Do 6fδ and 6gφ cross in AlHe¹⁴⁺?

An electron in ℝ³ has H = −½Δ − 13/r_A − 2/r_B in atomic units, with A and B fixed R apart. In ξ = (r_A+r_B)/R and η = (r_B−r_A)/R, the level 6fδ has axial angular momentum m = 2, 2 nodes in ξ and one node in η, and 6gφ has m = 3, one node in ξ and one node in η (the names are those of the united atom). Are their energies E(R) ever equal?

Bounds are rounded outwards (lower ones down, upper ones up). The column "apart by at least" and the percentage come from the printed bounds.

6fδ starts from charge 15's 6f as −25/8. 5dδ and 6fδ never cross, so at large R they end at −169/50 (n = 5 on A) and −169/72 (n = 6 on A), 6fδ with parabolic numbers n₁ = 2, n₂ = 1. There it is about −169/72 − 2/R + 18/(13R²).
6gφ starts from charge 15's 6g as −25/8 + 0.02736R². 5fφ and 6gφ never cross, so at large R they end at −169/50 (n = 5 on A) and −169/72 (n = 6 on A), 6gφ with parabolic numbers n₁ = 1, n₂ = 1. There it is about −169/72 − 2/R.
These series put 6fδ lower at small R and 6gφ lower at large R.

With E = −2p²/R², 2r_Ar_B(H−E) is the sum of X = −∂(ξ²−1)∂ + m²/(ξ²−1) + p²(ξ²−1) − 15Rξ on ξ > 1 and Y = −∂(1−η²)∂ + m²/(1−η²) + p²(1−η²) − 11Rη on |η| < 1. 6fδ pairs X's third eigenvalue α with Y's second β, and 6gφ the second with the second. As α + β grows with p and vanishes at the level, a level is above a trial energy exactly when its α + β > 0 there. On Laguerre and Legendre series, X and Y are diagonal plus a sum of squares. Dropping the squares beyond a cut gives exact floors under α and β, and zeroing the coefficients beyond it gives ceilings.
At R = 0.4 and p = 0.4997, 6fδ has α ≤ −12.1619 and β ≤ 12.1592, so α + β ≤ −0.0027; 6gφ has α ≥ −20.128 and β ≥ 20.136, so α + β ≥ 0.008. So 6fδ < −2(0.4997/0.4)² < 6gφ.
At R = 0.7 and p = 0.8725, 6fδ has α ≥ −12.42 and β ≥ 12.44, so α + β ≥ 0.02; 6gφ has α ≤ −20.424 and β ≤ 20.412, so α + β ≤ −0.012. So 6gφ < −2(0.8725/0.7)² < 6fδ.
Hence they cross between 0.4 and 0.7. At 0.7, cuts at N Laguerre and L Legendre terms give:
N | L | 6gφ | 6fδ | apart by at least | time
4 | 3 | [−3.33, −3.10] | [−4.20, −3.00] | overlap | 10 ms
5 | 3 | [−3.27, −3.10] | [−3.78, −3.08] | overlap | 10 ms
6 | 5 | [−3.11, −3.10] | [−3.33, −3.10] | overlap | 10 ms
7 | 5 | [−3.10880, −3.10864] | [−3.10389, −3.10338] | 0.00475 | 10 ms
7 | 7 | [−3.10865, −3.10864] | [−3.10340, −3.10339] | 0.00524 | 10 ms

Bisecting [0.4, 0.7], with cuts that enclose each level to 1/30 of their difference before rounding:
R | 6fδ | 6gφ | lower | N, L (each the larger of the two levels')
0.5 | [−3.11768, −3.11767] | [−3.11728, −3.11727] | 6fδ | 10, 6
0.6 | [−3.1117, −3.1116] | [−3.1135, −3.1134] | 6gφ | 8, 6
0.55 | [−3.11492, −3.11491] | [−3.11547, −3.11546] | 6gφ | 9, 6
0.52 | [−3.116638, −3.116636] | [−3.116577, −3.116574] | 6fδ | 9, 6
0.54 | [−3.11552, −3.11550] | [−3.11585, −3.11584] | 6gφ | 9, 6
0.53 | [−3.11609, −3.11608] | [−3.11622, −3.11621] | 6gφ | 9, 6
0.525 | [−3.116365, −3.116363] | [−3.116397, −3.116396] | 6gφ | 9, 6
0.522 | [−3.116528, −3.116527] | [−3.116505, −3.116504] | 6fδ | 9, 7
0.524 | [−3.116419, −3.116418] | [−3.116433, −3.116432] | 6gφ | 9, 7
0.523 | [−3.1164733, −3.1164732] | [−3.1164687, −3.1164685] | 6fδ | 9, 7
A crossing lies in [0.523, 0.524], a range of 0.19%. The product RE falls as R grows, by the virial theorem, so the energy there is between 0.524×(−3.1165)/0.523 ≥ −3.123 and 0.523×(−3.1164)/0.524 ≤ −3.110, using long cuts for 6fδ's floor at 0.524 and its ceiling at 0.523.

There, uncertified, 6fδ has kinetic energy 3.0877, ⟨ξ⟩ = 5.70 and ⟨η⟩ = 0.02 in its eigenfunctions of X and Y, and 6gφ has 3.0976, 7.07 and 0.03, so the slopes differ by 0.0099/0.523 ≈ 0.019.

Since RE falls, on a stretch [x, y] the difference 6fδ − 6gφ is at least (y × 6fδ's floor at y − x × 6gφ's ceiling at x)/y:
on [1.19, 1.2], (1.19×3.071 − 1.2×3.04)/1.2 ≥ 0.00540;
on [1.1801, 1.19], (1.1801×3.072 − 1.19×3.041)/1.19 ≥ 0.00544;
on [1.1705, 1.1801], (1.1705×3.073 − 1.1801×3.043)/1.1801 ≥ 0.00500;
on [1.1611, 1.1705], (1.1611×3.074 − 1.1705×3.044)/1.1705 ≥ 0.00531;
on [1.152, 1.1611], (1.152×3.075 − 1.1611×3.045)/1.1611 ≥ 0.00590;
on [1.1431, 1.152], (1.1431×3.075 − 1.152×3.047)/1.152 ≥ 0.00424;
on [1.1344, 1.1431], (1.1344×3.076 − 1.1431×3.048)/1.1431 ≥ 0.00458;
on [0.7, 0.70069], (0.7×3.1086 − 0.70069×3.1034)/0.70069 ≥ 0.00213.
With 154 more such stretches, not shown, that excludes a crossing from 0.7 to 1.2.